Local-energy lower bounds in the M = 0⁺ sector of charges −1, −1, +1 with masses 3, 1, ∞ in a plane

Particles 1, 2 and 3 have charges −1, −1, +1 and masses 3, 1, ∞, and move in a continuous plane, with 1/r potentials. With ħ = 1,
H = p₁²/6 + p₂²/2 − 1/r₁ − 1/r₂ + 1/r₁₂,
where r₁ and r₂ are measured from particle 3.
The M = 0⁺ sector has angular momentum 0 and even parity under reflection. Its continuum starts at E∞ = −6, the 1s energy of the pair (1, 3). Bound the bottom E₁ of its spectrum from below without knowing any higher level, with gaps relative to |E∞|.

Bounds are rounded outwards (lower ones down, upper ones up). Gaps come from the printed numbers, as does the final percentage, which is rounded up.

Barta's inequality. Take φ = exp(−S), which needn't be normalizable. Writing ψ = φf gives ⟨H⟩ = ∫ |φ|² Σᵢ|∇ᵢf|²/(2mᵢ) + ⟨Hφ/φ⟩, so E₁ is at least the infimum of the local energy Hφ/φ = V + Σᵢ(ΔᵢS − |∇ᵢS|²)/(2mᵢ). The poles of the potential V cancel if S's slope in each distance is exactly that pair's reduced mass times its attraction, divided by ½ (in a plane), here 3 × 1/0.5, 1 × 1/0.5 and −0.75 × 1/0.5. That gives S₀ = 6r₁ + 2r₂ − 1.5r₁₂ and, with θᵢ the angle at particle i,
Hφ/φ = −9.5 + 3 cos θ₁ + 3 cos θ₂.
This is least on a straight line, since a stationary triangle would need all three cosines' coefficients to share a strict sign. With particle 1, 2 or 3 in the middle it is −9.5, −9.5 or −3.5, so E₁ ≥ −9.5. Dropping the repulsion gives −8, which is better. From above, 126 Hylleraas terms reach only −5.99987, so the bound is E₁ ≤ E∞ ≤ −6.00000.

Cubic corrections. Take S = S₀ + P/(ℓ² + r₁² + r₂²) with ℓ = 0.7, where the cubic P leaves those slopes unchanged wherever two particles meet. Hφ/φ is concave in P, so the best P solves a convex problem. Its terms were dropped one at a time, always the one least missed on a sample of triangles. The table admits them in the reverse order, and gives the best bound so far:
term added | E₁ ≥ | gap/|E∞|
r₁₂² | −9.5 | 0.58
r₂(r₁² − r₁₂²) | −9.5 | 0.58
r₁³ | −8.98 | 0.50
r₂³ | −7.47 | 0.25
r₁(r₂² − r₁₂²) | −7.1 | 0.18
r₁₂³ | −7.02 | 0.17
[r₁r₂(r₁ + r₂ − r₁₂) + r₁₂(r₁² + r₂²)/2] | −6.742 | 0.12
r₂² | −6.741 | 0.12
r₁² | −6.714 | 0.12
r₁₂(r₁² − r₂²) | −6.694 | 0.12
With all the terms, ℓ = 0.1 gives −7.4, ℓ = 0.3 gives −6.886 and ℓ = 2 gives −7.14.

Certificates. Clearing denominators turns Hφ/φ − E into a polynomial of degree 11, and its Bernstein coefficients are checked to be nonnegative on boxes of size and shape that cover all triangles, however large. With P's coefficients rounded, which can cost a little,
P = 0.54r₁₂² − 1.7r₁³ − 0.99r₂³ − 0.82r₂(r₁² − r₁₂²) proves E₁ ≥ −7.47;
P = 0.538r₁₂² − 2r₁³ − 1.56r₂³ − 0.869r₁₂³ − 1.14r₁(r₂² − r₁₂²) − 1.51r₂(r₁² − r₁₂²) + 1.55[r₁r₂(r₁ + r₂ − r₁₂) + r₁₂(r₁² + r₂²)/2] proves E₁ ≥ −6.763. On a few triangles, the local energy of S₀ compares as follows with that for the last P, whose three parts use the unrounded slopes:
r₁, r₂, r₁₂ | Hφ/φ for S₀ | S's three slopes | V | terms linear in S | quadratic term | Hφ/φ
0.2, 0.4, 0.2 | −9.50 | 5.77, 1.27, −0.812 | −2.50 | 4.08 | −7.33 | −5.75
0.2, 0.4, 0.6 | −3.50 | 5.90, 1.70, −0.433 | −5.83 | 5.80 | −5.77 | −5.80
0.2, 1, 1.2 | −3.50 | 6.07, 0.692, −0.0593 | −5.1667 | 4.8815 | −6.2256 | −6.5108
0.4, 0.2, 0.2 | −9.50 | 4.93, 1.90, −0.855 | −2.500 | 4.244 | −6.567 | −4.823
0.4, 0.6, 0.8 | −4.81 | 5.38, 1.27, −0.111 | −2.917 | 1.904 | −5.385 | −6.398
0.4, 2, 2 | −6.26 | 6.03, 0.273, 0.137 | −2.50 | 2.42 | −6.18 | −6.26
0.8, 1, 0.2 | −9.50 | 5.16, 1.11, −0.979 | 2.750 | −1.083 | −6.283 | −4.616
1, 0.4, 0.8 | −7.66 | 3.89, 2.13, −0.129 | −2.25 | 2.87 | −4.74 | −4.12

What holds the cubic bound down at ℓ = 0.7. The dual optimum (uncertified) is a distribution over the triangles where Hφ/φ is least. Each row merges nearby triangles and shows the heaviest:
weight | r₁, r₂, r₁₂
47% | 0.292, 0.730, 0.947
20% | ≈ 0, 0.508, 0.508 (flat)
12% | infinitely large, as 1.00 : 1.00 : ≈ 0 (flat)
11% | 0.137, 0.137, ≈ 0 (flat)
4% | infinitely large, as 1.00 : ≈ 0 : 1.00 (flat)
3% | 0.284, ≈ 0, 0.284 (flat)
3% | all others

Higher degrees. Take S = S₀ + P/(ℓ² + r₁² + r₂²)ⁿ, with P of degree 2n + 1 and ℓ from a coarse scan:
n | coefficients | ℓ | E₁ ≥ | gap/|E∞| | seconds
1 | 10 | 0.7 | −6.694 | 0.12 | 0.7
2 | 40 | 0.5 | −6.0316 | 0.0053 | 8
3 | 98 | 0.5 | −6.00205 | 3.4e-4 | 50
So −6.00205 ≤ E₁ ≤ −6.00000. That doesn't decide whether particle 2 binds, but any binding is under 0.035% of |E∞|.